A Schur complement for the spin-1/2 XXZ model on a wheel with seven spokes

The bonds ⟨ij⟩ are 1–2, 1–7, 1–8, 2–3, 2–8, 3–4, 3–8, 4–5, 4–8, 5–6, 5–8, 6–7, 6–8, 7–8. H = Σ J [Δ SᵢᶻSⱼᶻ − SᵢˣSⱼˣ − SᵢʸSⱼʸ], in the sector whose total Sᶻ is N below its maximum. Enclose the lowest eigenvalue E₀ for
  (a) N = 3; J = 8 on 1–2, 1–7, 2–3, 3–4, 4–5, 5–6, 6–7 and 4 elsewhere; Δ = −1/2
  (b) N = 3; J = 8 on 1–2, 1–7, 2–3, 3–4, 4–5, 5–6, 6–7 and 4 elsewhere; Δ = 3
  (c) N = 3; J = 4 on 1–2, 1–7, 2–3, 3–4, 4–5, 5–6, 6–7 and 16 elsewhere; Δ = −2

Bounds, including intermediate ones, are rounded outwards (lower ones down, upper ones up). Percentages come from the rounded numbers as printed.

(a) No off-diagonal element is positive, so by Perron–Frobenius some ground state is nonnegative and has every symmetry. Up to the site permutations (1 2 3 4 5 6 7) and (1 2)(3 7)(4 6), the amplitudes (with their weights) are ψ₁ on ↓↓↓↑↑↑↑↑ (7), ψ₂ on ↓↓↑↓↑↑↑↑ (14), ψ₃ on ↓↓↑↑↓↑↑↑ (7), ψ₄ on ↓↓↑↑↑↑↑↓ (7), ψ₅ on ↓↑↓↑↓↑↑↑ (7), ψ₆ on ↓↑↓↑↑↑↑↓ (7), ψ₇ on ↓↑↑↓↑↑↑↓ (7). The weight w counts the configurations that share an amplitude. H is symmetric for the squared norm Σ wψ², and ⟨H⟩ = Σ wψ(Hψ)/Σ wψ². On the amplitudes, H acts as
  (Hψ)₁ = −(7/2)ψ₁ − 8ψ₂ − 4ψ₄ − 2ψ₆
  (Hψ)₂ = −4ψ₁ − (7/2)ψ₂ − 4ψ₃ − 2ψ₄ − 4ψ₅ − 2ψ₆ − 2ψ₇
  (Hψ)₃ = −8ψ₂ + (1/2)ψ₃ − 2ψ₄ − 8ψ₅ − 4ψ₇
  (Hψ)₄ = −4ψ₁ − 4ψ₂ − 2ψ₃ − (3/2)ψ₄ − 8ψ₆
  (Hψ)₅ = −8ψ₂ − 8ψ₃ − (7/2)ψ₅ − 4ψ₆ − 2ψ₇
  (Hψ)₆ = −2ψ₁ − 4ψ₂ − 8ψ₄ − 4ψ₅ + (5/2)ψ₆ − 8ψ₇
  (Hψ)₇ = −4ψ₂ − 4ψ₃ − 2ψ₅ − 8ψ₆ − (11/2)ψ₇

Single out ψ₇, which has the lowest diagonal entry. Call its index a, and write Hₐₖ for the coefficient of ψₖ in (Hψ)ₐ. The block Q of the other amplitudes has no positive off-diagonal element. So for any positive vector u, it exceeds the diagonal matrix of the ratios dₖ = (Qu)ₖ/uₖ by a sum of squares. Eliminating those amplitudes then proves H ≥ E, if E is below every dₖ and Σₖ HₐₖHₖₐ/(dₖ − E) ≤ Hₐₐ − E. With u = (23, 31, 34, 27, 39, 34) the ratios are −1009/46, −1229/62, −597/34, −1193/54, −1585/78, −457/34, and E = −22.12 passes:
  8/(−1229/62 + 22.12) + 16/(−597/34 + 22.12) + 4/(−1585/78 + 22.12) + 64/(−457/34 + 22.12) ≤ 16.5872 ≤ −5.5 + 22.12 = 16.62.

For an upper bound, ψ = (6, 8, 9, 7, 10, 9, 10) has Hψ = (−131, −180, −387/2, −313/2, −227, −395/2, −215) and ⟨H⟩ = (−5502 − 20160 − 24381/2 − 15337/2 − 15890 − 24885/2 − 15050)/(252 + 896 + 567 + 343 + 700 + 567 + 700) ≤ −22.0878. Second-order perturbation theory, Hₐₐ − Σₖ HₐₖHₖₐ/(Hₖₖ − Hₐₐ), gives −11/2 − 4 − 8/3 − 2 − 8 ≈ −22.167, provably too low.

Hence −22.12 ≤ E₀ ≤ −22.0878, a gap of 0.17% of the trial energy's depth below the best unsymmetrized configuration (at −7/2). Numerically (uncertified) E₀ ≈ −22.0980, so the lower bound has 68% of the slack.

(b) Now
  (Hψ)₁ = 21ψ₁ − 8ψ₂ − 4ψ₄ − 2ψ₆
  (Hψ)₂ = −4ψ₁ − 7ψ₂ − 4ψ₃ − 2ψ₄ − 4ψ₅ − 2ψ₆ − 2ψ₇
  (Hψ)₃ = −8ψ₂ − 3ψ₃ − 2ψ₄ − 8ψ₅ − 4ψ₇
  (Hψ)₄ = −4ψ₁ − 4ψ₂ − 2ψ₃ + 9ψ₄ − 8ψ₆
  (Hψ)₅ = −8ψ₂ − 8ψ₃ − 35ψ₅ − 4ψ₆ − 2ψ₇
  (Hψ)₆ = −2ψ₁ − 4ψ₂ − 8ψ₄ − 4ψ₅ − 15ψ₆ − 8ψ₇
  (Hψ)₇ = −4ψ₂ − 4ψ₃ − 2ψ₅ − 8ψ₆ − 23ψ₇

Single out ψ₅. With u = (1, …, 1) the ratios are 7, −21, −17, −9, −37, −39, and E = −42.83 passes:
  32/(−21 + 42.83) + 64/(−17 + 42.83) + 16/(−37 + 42.83) + 4/(−39 + 42.83) ≤ 7.7325 ≤ −35 + 42.83 = 7.83.

With u = (1, 2, 3, 1, 4, 4) the ratios are −7, −24, −43/3, −41, −55/2, −36, and E = −41.19 passes:
  32/(−24 + 41.19) + 64/(−43/3 + 41.19) + 16/(−55/2 + 41.19) + 4/(−36 + 41.19) ≤ 6.1841 ≤ −35 + 41.19 = 6.19.

For an upper bound, ψ = (1, 5, 7, 2, 24, 8, 9) has Hψ = (−43, −201, −293, −84, −986, −326, −367) and ⟨H⟩ = (−301 − 14070 − 14357 − 1176 − 165648 − 18256 − 23121)/(7 + 350 + 343 + 28 + 4032 + 448 + 567) = −3077/75 ≤ −41.0266. Second-order perturbation theory gives −35 − 8/7 − 2 − 4/5 − 1/3 ≈ −39.276, provably too high.

Hence −41.19 ≤ E₀ ≤ −41.0266, a gap of 1.2% of the trial energy's depth below the best unsymmetrized configuration (at −27). Numerically E₀ ≈ −41.0298, so the lower bound has 98% of the slack.

(c) Now
  (Hψ)₁ = −14ψ₁ − 4ψ₂ − 16ψ₄ − 8ψ₆
  (Hψ)₂ = −2ψ₁ − 8ψ₂ − 2ψ₃ − 8ψ₄ − 2ψ₅ − 8ψ₆ − 8ψ₇
  (Hψ)₃ = −4ψ₂ − 6ψ₃ − 8ψ₄ − 4ψ₅ − 16ψ₇
  (Hψ)₄ = −16ψ₁ − 16ψ₂ − 8ψ₃ + 18ψ₄ − 4ψ₆
  (Hψ)₅ = −4ψ₂ − 4ψ₃ − 2ψ₅ − 16ψ₆ − 8ψ₇
  (Hψ)₆ = −8ψ₁ − 16ψ₂ − 4ψ₄ − 16ψ₅ + 26ψ₆ − 4ψ₇
  (Hψ)₇ = −16ψ₂ − 16ψ₃ − 8ψ₅ − 4ψ₆ + 22ψ₇

Single out ψ₁. With u = (9, 9, 8, 8, 7, 7) the ratios are −94/3, −298/9, −25/2, −32, −150/7, −226/7, and E = −34 passes:
  8/(−94/3 + 34) + 256/(−25/2 + 34) + 64/(−150/7 + 34) ≤ 19.9979 ≤ −14 + 34 = 20.

For an upper bound, ψ = (15, 12, 11, 11, 10, 9, 9) has Hψ = (−506, −400, −386, −358, −328, −318, −286) and ⟨H⟩ = (−53130 − 67200 − 29722 − 27566 − 22960 − 20034 − 18018)/(1575 + 2016 + 847 + 847 + 700 + 567 + 567) ≤ −33.5201. Second-order perturbation theory gives −14 − 4/3 − 8 − 8/5 ≈ −24.933, provably too high.

Hence −34 ≤ E₀ ≤ −33.5201, a gap of 2.5% of the trial energy's depth below the best unsymmetrized configuration (at −14). Numerically E₀ ≈ −33.5369, so the lower bound has 96% of the slack.